Relaxation rate of a facilitated spin chain with a softened constraint

In equilibrium the sites of an infinite chain independently hold 0 or 1, with probabilities 2/3 and 1/3. Site i is redrawn at rate 1 if at least one of the sets {i − 2, i − 1}, {i − 2, i + 2}, {i − 1, i + 1} and {i + 1, i + 2} holds only 1's, and at rate 1/10 otherwise. Bound the generator's gap Δ.

All bounds are rounded outwards (lower ones down, upper ones up). The percentage width comes from the printed bounds, as does the percentage after “at least”, which is rounded down.

Minus the generator is H = Σhᵢ, where hᵢ = g(1 − average over site i), and the rate g depends on the context, which is written with a dot for that site. Comparison with independent sites gives Δ ≥ 1/10.

On 2 free sites (in parentheses) between fixed ones, the nonzero blocks of H are
00(00,01,10,11)00 (and 3 more with this spectrum): [[2,−1,−1,0], [−2,3,0,−1], [−2,0,3,−1], [0,−2,−2,4]]/30, eigenvalues 0, 1/10 (×2), 1/5
00(00,01,10,11)10 (and 2 more with this spectrum): [[2,−1,−1,0], [−2,12,0,−10], [−2,0,12,−10], [0,−20,−20,40]]/30, characteristic polynomial x(5x − 2)(5x² − 9x + 1), eigenvalues 0, (9 − √61)/10, 2/5, (9 + √61)/10
00(00,01,10,11)11 (and 5 more with this spectrum): [[11,−10,−1,0], [−20,30,0,−10], [−2,0,12,−10], [0,−20,−20,40]]/30, characteristic polynomial x(x − 1)(10x² − 21x + 5), eigenvalues 0, (21 − √241)/20, 1, (21 + √241)/20
10(00,01,10,11)11 (and 2 more with this spectrum): [[2,−1,−1,0], [−2,3,0,−1], [−2,0,3,−1], [0,−2,−2,4]]/3, eigenvalues 0, 1 (×2), 2

On 3 free sites, the slowest blocks of H are
00(000,001,010,011,100,101,110,111)00: [[3,−1,−1,0,−1,0,0,0], [−2,4,0,−1,0,−1,0,0], [−2,0,4,−1,0,0,−1,0], [0,−2,−2,14,0,0,0,−10], [−2,0,0,0,4,−1,−1,0], [0,−2,0,0,−2,14,0,−10], [0,0,−2,0,−2,0,14,−10], [0,0,0,−20,0,−20,−20,60]]/30, characteristic polynomial x(50x² − 30x + 3)²(50x³ − 135x² + 42x − 3), eigenvalues 0, 0.106, (3 − √3)/10 (×2), 0.240, (3 + √3)/10 (×2), …
00(000,001,010,011,100,101,110,111)01 (and 1 more with this spectrum): [[3,−1,−1,0,−1,0,0,0], [−2,4,0,−1,0,−1,0,0], [−2,0,4,−1,0,0,−1,0], [0,−2,−2,14,0,0,0,−10], [−2,0,0,0,13,−10,−1,0], [0,−2,0,0,−20,32,0,−10], [0,0,−2,0,−2,0,14,−10], [0,0,0,−20,0,−20,−20,60]]/30, characteristic polynomial x(50x² − 30x + 3)(1000x⁵ − 4200x⁴ + 5130x³ − 2104x² + 329x − 17), eigenvalues 0, 0.111, (3 − √3)/10, 0.168, 0.316, …

Upper bounds. A test function Σₓe^(ikx)uₓ gives Δ ≤ f/S, its Dirichlet form over its variance, per site. Below, [w] is 1 where the string w occurs and 0 elsewhere. For u = [0000] at k = 0, f sums probability × rate × |change|² over one direction of each move that contributes: 000(1→0)000 64/2187 × 1/15 × 16; 000(1→0)001 32/2187 × 1/15 × 9; 000(1→0)01 16/729 × 1/15 × 4; 000(1→0)10 16/729 × 1/15 × 1; 000(1→0)11 8/729 × 2/3 × 1; 100(1→0)000 32/2187 × 1/15 × 9; 100(1→0)001 16/2187 × 1/15 × 4; 100(1→0)01 8/729 × 1/15 × 1; 10(1→0)000 16/729 × 1/15 × 4; 10(1→0)001 8/729 × 1/15 × 1; 01(1→0)000 16/729 × 1/15 × 1; 11(1→0)000 8/729 × 2/3 × 1. S is the Fourier sum of the covariances at all distances, and both come from unrounded values. The best few distinct bounds from each length of string, with k the best multiple of π/2 or π/3 for each u:
u | mean | covariance at distance 0, 1, … | k | S | f | Δ ≤
[0] | 2/3 | 2/9 | 0 | 2/9 | 34/405 | 17/45
[00] | 4/9 | 20/81, 8/81 | 0 | 4/9 | 16/135 | 4/15
[01] | 2/9 | 14/81, −4/81 | π | 22/81 | 10/81 | 5/11
[000] | 8/27 | 152/729, 80/729, 32/729 | 0 | 376/729 | 344/3645 | 43/235
[010] | 4/27 | 92/729, −16/729, 8/729 | 2π/3 | 100/729 | 176/3645 | 44/125
[0000] | 16/81 | 1040/6561, 608/6561, 320/6561, 128/6561 | 0 | 3152/6561 | 2672/32805 | 167/985
[00000] | 32/243 | 0.114, 0.0704, 0.0412, 0.0217, … | 0 | 0.398 | 0.0728 | 0.183
[000000] | 64/729 | 0.0801, 0.0508, 0.0313, 0.0183, … | 0 | 0.3079 | 0.06161 | 0.201
Optimizing u on 2, 3, 7, 9 sites (2, 4, 64, 256 parameters, 0.6 s) gives Δ ≤ 4/15, 0.166, 0.1436, 0.1434 at k = 0.

Lower bounds. Let εₘ be the least nonzero level of m consecutive terms with the worst fixed boundary. Terms more than 2 apart commute, so their products are ≥ 0, and ‖h‖ ≤ 1. Squaring the block and adding its translates, as Knabe did, then gives Δ ≥ (mεₘ − 2²)/(m − 2), which no length below makes positive. More flexibly, a semidefinite program makes Σᵢⱼhᵢhⱼ/(m − |i − j|) − γΣhᵢ/m + Y⊗1 − 1⊗Y ≥ 0 on the block, where Y acts on the excited states of m − 1 terms, within each class of strings that they connect. Over all translates Y cancels and only distant products are missing, so H² ≥ γH and Δ ≥ γ.
m | largest matrix | εₘ ≥ | that boundary | unknowns in Y | γ | seconds
3 | 8 | 0.1063 | 00…00 | 96 | fails (≈ −0.049) | 0.04
4 | 16 | 0.1116 | 00…00 | 448 | 0.115 | 0.2
5 | 32 | 0.1175 | 00…00 | 1920 | 0.1387 | 2
6 | 64 | 0.1211 | 00…00 | 7936 | 0.1419 | 88
7 | 128 | 0.1233 | 00…00 | – | not run | 0.1
8 | 256 | 0.1247 | 00…00 | – | not run | 0.7

What mattered at m = 5. Each version of that inequality is limited by a worst block state (uncertified), whose products at distance 0, 1, … add up to about the best γ, in units of its energy. With Y = 0 it has 31, 14, 9, 14, 31% (100% in all before rounding) of its energy on successive terms, whereas Y forces equal shares.
version | % of its energy in the leading contexts | products by distance | γ
Y = 0 | 00·00: 31, 00·11: 16, 11·00: 16, 00·01: 8, the rest: 29 | 0.4277, −0.0774, −0.3306, 0.0062, 0.0004 | 0.0262
no products beyond distance 2 | 00·00: 24, 00·11: 10, 11·00: 10, 00·01: 10, the rest: 46 | 0.4318, −0.1493, −0.2236 | 0.0589
full | 00·00: 44, 00·10: 10, 01·00: 10, 00·01: 10, the rest: 26 | 0.212, −0.048, −0.060, 0.031, 0.004 | 0.1387

So 0.1419 ≤ Δ ≤ 0.1434, a width of 1.0% of the upper bound. The level ε₈ ≤ 0.1248, with 23, 11, 9, 7, 7, 9, 11, 23% of its energy on successive terms, lies at least 12% below Δ: the ends put it inside the bulk gap.